Is there a gap in a qutrit chain with the moves 02 ↔ 10, 11 ↔ 20 and 21 ↔ 22?

Each site of an infinite chain has the states |0⟩, |1⟩, |2⟩, and H = Σhᵢ, where hᵢ acts on 2 consecutive sites as 3P₁ + P₂ + P₃ + (1/2)P₄, with orthogonal projectors on
P₁: |02⟩ − |10⟩
P₂: |11⟩ − 2|20⟩
P₃: |21⟩ − 3|22⟩
P₄: |12⟩
Bound Δ, the infimum of the positive spectrum over all finite defects and domain walls between zero-energy states.

All bounds are rounded outwards (lower ones down, upper ones up). The percentage width comes from the printed bounds, as does the percentage after “at least”, which is rounded down.

Up to period 3, the repeating pattern on which no term acts is 0.

Upper bounds. H maps a finite defect in such patterns only to other shapes and positions of it, and any positive level among these is at least Δ (z is the Bloch phase per step, tried at ±1). A search of hundreds of defects for low levels gave this example:
- …000 1 000… reaches more than 1000 shapes. Keeping 3, 10, 40, 200, 1000 of them, always adding the narrowest neighbour (widths up to 2, 3, 4, 6, 7), and minimizing ⟨H²⟩/⟨H⟩, which ignores zero modes, gives Δ ≤ 0.419, 0.278, 0.261, 0.238, 0.234, the last at z = 1.

On 3 sites, h₁+h₂ splits the strings on which it acts into connected classes:
002 010: [[3,−3], [−3,3]]/2, eigenvalues 0, 3
011 020 100: [[2,−4,0], [−4,23,−15], [0,−15,15]]/10, characteristic polynomial x(5x² − 20x + 9), eigenvalues 0, (10 − √55)/5, (10 + √55)/5
012: 1/2
021 022 101 102 110 200: [[16,−3,−15,0,0,0], [−3,24,0,−15,0,0], [−15,0,15,0,0,0], [0,−15,0,30,−15,0], [0,0,0,−15,17,−4], [0,0,0,0,−4,8]]/10, characteristic polynomial x(80x⁵ − 880x⁴ + 3356x³ − 5292x² + 3123x − 459), eigenvalues 0, 0.216, 0.867, 2.11, 3.07, …
111 120 201: [[4,−4,−4], [−4,13,0], [−4,0,8]]/10, characteristic polynomial 50x³ − 125x² + 78x − 4, eigenvalues 0.0562, 0.957, 1.49
112 202 210 211 212 220 221 222: [[7,−4,0,0,0,0,0,0], [−4,23,−15,0,0,0,0,0], [0,−15,16,0,0,−3,0,0], [0,0,0,3,0,−4,−3,0], [0,0,0,0,6,0,0,−3], [0,0,−3,−4,0,17,0,0], [0,0,0,−3,0,0,10,−3], [0,0,0,0,−3,0,−3,18]]/10, eigenvalues 0.0796, 0.248, 0.522, 0.798, …
121 122: [[6,−3], [−3,14]]/10, eigenvalues 1/2, 3/2

Lower bounds. Let εₘ be the least nonzero level of m consecutive terms with open ends. Terms more than 1 apart commute, so their products are ≥ 0, and ‖h‖ ≤ 3. Squaring the block and adding its translates, as Knabe did, then gives Δ ≥ (mεₘ − 3)/(m − 1), which no length below makes positive. More flexibly, a semidefinite program makes Σᵢⱼhᵢhⱼ/(m − |i − j|) − γΣhᵢ/m + Y⊗1 − 1⊗Y ≥ 0 on the block, where Y acts on the excited states of m − 1 terms, within each class of strings that they connect. Over all translates Y cancels and only distant products are missing, so H² ≥ γH and Δ ≥ γ.
m | largest matrix | εₘ ≥ | in the class of | unknowns in Y | γ | seconds
2 | 8 | 0.0562 | 111 | 4 | fails (≈ −1.3) | 0.02
3 | 27 | 0.0405 | 0112 | 65 | 0.0273 | 0.06
4 | 184 | 0.0391 | 00112 | 762 | 0.193 | 1

What mattered at m = 4. Each version of that inequality is limited by a worst block state (uncertified), whose products at distance 0, 1, … add up to about the best γ, in units of its energy. With Y = 0 it has 3, 41, 53, 3% of its energy on successive terms, whereas Y forces equal shares.
version | % of its energy in the leading parts of h | products by distance | γ
Y = 0 | P₁: 45, P₃: 36, P₂: 16, P₄: 3 | 1.888, −2.295, 0.017, 0.0002 | none
no products beyond distance 1 | P₁: 39, P₂: 37, P₃: 18, P₄: 6 | 1.758, −1.979 | none
full | P₂: 42, P₁: 37, P₃: 13, P₄: 8 | 1.690, −1.721, 0.209, 0.016 | 0.193

So 0.193 ≤ Δ ≤ 0.234, a width of 18% of the upper bound. The level ε₄ ≤ 0.0392, with <1, 9, 64, 27% of its energy on successive terms, lies at least 79% below Δ: the ends put it inside the bulk gap.